The order of the low levels of NB¹⁰⁺ at R = 0.3 bohr

Two electrons move in the continuum around fixed nuclei: N and B are a distance R apart, where R = 0.3. In atomic units Ĥ = h₁ + h₂ + 1/r₁₂, with h = −∇²/2 − 7/r_N − 5/r_B. Energies omit the nuclear repulsion, 35/0.3 ≈ 116.667. The point group is C∞v, of whose rotations about the z axis only multiples of 45° are used to sort the states. Levels are numbered 1¹Σ⁺, 2¹Σ⁺, … in each sector. How much of their order can be proved?

Bounds are rounded outwards (lower ones down, upper ones up). Gaps come from the printed numbers.

The states of h below −6 are counted by the eigenvalues above 1 of its Birman–Schwinger kernel. Expanding that in 1300 Sturmians, with a bound on the rest, shows that eigenvalue number 15 is at most 0.907, so there are only 14: 6×σ + 3×π + δ. Gaussian orbitals |i⟩ approximate those, and 3×σ + 2×π more allow for correlation. Bounds on their residuals prove h ≥ Σ eᵢ|i⟩⟨i| − 6(1 − P), where P projects on all 21. These are the main ones used below, with their radius about the centre of charge, their mean inverse distance from each kind of centre (which shows where they sit) and their e:

orbital | √⟨r²⟩ | ⟨1/r_N⟩ | ⟨1/r_B⟩ | e
1σ | 0.238 | 6.67 | 4.41 | −42.768
2σ | 0.375 | 3.86 | 4.70 | −23.034
1π | 0.524 | 2.45 | 2.33 | −15.827
3σ | 0.713 | 2.12 | 1.78 | −13.541
4σ | 1.0 | 1.49 | 1.64 | −9.071
5σ | 0.88 | 1.46 | 1.48 | −8.374
2π | 0.92 | 1.37 | 1.38 | −8.132
1δ | 0.98 | 1.25 | 1.24 | −7.724
3π | 1.2 | 1.17 | 1.13 | −7.352

Without repulsion a configuration has its bare energy, the sum of its e. A state with an electron outside P is only known to lie above −42.768 − 6 = −48.768, a ceiling on every bound from these orbitals. Bazley's projection restores part of the repulsion: by Cauchy–Schwarz, 1/r₁₂ is at least the operator that is (Q r₁₂ Q)⁻¹ on a set Q of configurations and 0 elsewhere, so that replacement lowers every level. Here Q holds all 441 products, and the true Ĥ in the same space gives upper bounds (10 s). Each gap is relative to the level's distance below the one-electron ion at −42.766.

level | leading configuration (uncertified) | its bare energy | lower | upper | gap
1¹Σ⁺ | (1σ)² over 99% | −42.768 − 42.768 = −85.536 | −81.565 | −81.205 | 0.94%
1³Σ⁺ | 1σ 2σ over 99% | −42.768 − 23.034 = −65.802 | −63.393 | −63.334 | 0.29%
2¹Σ⁺ | 1σ 2σ 99% | −42.768 − 23.034 = −65.802 | −62.340 | −61.997 | 1.8%
1³Π | 1σ 1π over 99% | −42.768 − 15.827 = −58.595 | −56.560 | −56.497 | 0.46%
1¹Π | 1σ 1π 99% | −42.768 − 15.827 = −58.595 | −56.265 | −56.090 | 1.3%
2³Σ⁺ | 1σ 3σ over 99% | −42.768 − 13.541 = −56.309 | −54.698 | −54.668 | 0.25%
3¹Σ⁺ | 1σ 3σ 99% | −42.768 − 13.541 = −56.309 | −54.472 | −54.355 | 1.0%
3³Σ⁺ | 1σ 4σ over 99% | −42.768 − 9.071 = −51.839 | −50.641 | −50.576 | 0.83%
4¹Σ⁺ | 1σ 4σ 99% | −42.768 − 9.071 = −51.839 | −50.523 | −50.379 | 1.9%
4³Σ⁺ | 1σ 5σ over 99% | −42.768 − 8.374 = −51.142 | −49.851 | −49.744 | 1.5%
5¹Σ⁺ | 1σ 5σ over 99% | −42.768 − 8.374 = −51.142 | −49.831 | −49.708 | 1.8%
2³Π | 1σ 2π over 99% | −42.768 − 8.132 = −50.900 | −49.658 | −49.572 | 1.3%
2¹Π | 1σ 2π over 99% | −42.768 − 8.132 = −50.900 | −49.643 | −49.547 | 1.4%
1³Δ | 1σ 1δ over 99% | −42.768 − 7.724 = −50.492 | −49.421 | −49.243 | 2.7%
1¹Δ | 1σ 1δ over 99% | −42.768 − 7.724 = −50.492 | −49.419 | −49.227 | 3.0%
3³Π | 1σ 3π over 99% | −42.768 − 7.352 = −50.120 | −49.089 | −49.030 | 0.94%
3¹Π | 1σ 3π 99% | −42.768 − 7.352 = −50.120 | −49.016 | −48.910 | 1.7%

The same calculation puts every other level at −48.768 or above, so exactly 5·1 + 4·2 + 4·3 + 4·6 = 49 states lie lower, counting each level's spin and spatial degeneracy. The proved order is 1¹Σ⁺ < 1³Σ⁺ < 2¹Σ⁺ < 1³Π < 1¹Π < 2³Σ⁺ < 3¹Σ⁺ < 3³Σ⁺ < 4¹Σ⁺ < {4³Σ⁺, 5¹Σ⁺} < {2³Π, 2¹Π} < {1³Δ, 1¹Δ} < 3³Π < 3¹Π, with overlapping enclosures in braces.

Separate Temple–Lehmann bounds with correlated Gaussians narrow 1¹Σ⁺ to [−81.2165121, −81.2164735], 1³Σ⁺ to [−63.338861, −63.338543] and 1³Π to [−56.504803, −56.503994].

Where one configuration makes up at least half of both a triplet and a singlet of the same symmetry, the best of these enclosures test Hund's rule. The means are those of the pure configuration in each spin:

configuration | levels | ⟨r₁₂⟩ | ⟨1/r₁₂⟩ | singlet − triplet | lower level
1σ 2σ | 1³Σ⁺, 2¹Σ⁺ | 0.467, 0.354 | 2.49, 3.93 | [0.998543, 1.341861] | triplet
1σ 1π | 1³Π, 1¹Π | 0.555, 0.503 | 2.13, 2.61 | [0.238994, 0.414803] | triplet
1σ 3σ | 2³Σ⁺, 3¹Σ⁺ | 0.699, 0.686 | 1.67, 2.02 | [0.196, 0.343] | triplet
1σ 4σ | 3³Σ⁺, 4¹Σ⁺ | 0.964, 0.958 | 1.26, 1.45 | [0.053, 0.262] | triplet
1σ 5σ | 4³Σ⁺, 5¹Σ⁺ | 0.853, 0.850 | 1.41, 1.46 | [−0.087, 0.143] | undecided
1σ 2π | 2³Π, 2¹Π | 0.887, 0.885 | 1.34, 1.38 | [−0.071, 0.111] | undecided
1σ 1δ | 1³Δ, 1¹Δ | 0.940, 0.939 | 1.25, 1.26 | [−0.176, 0.194] | undecided
1σ 3π | 3³Π, 3¹Π | 1.16, 1.16 | 1.08, 1.20 | [0.014, 0.179] | triplet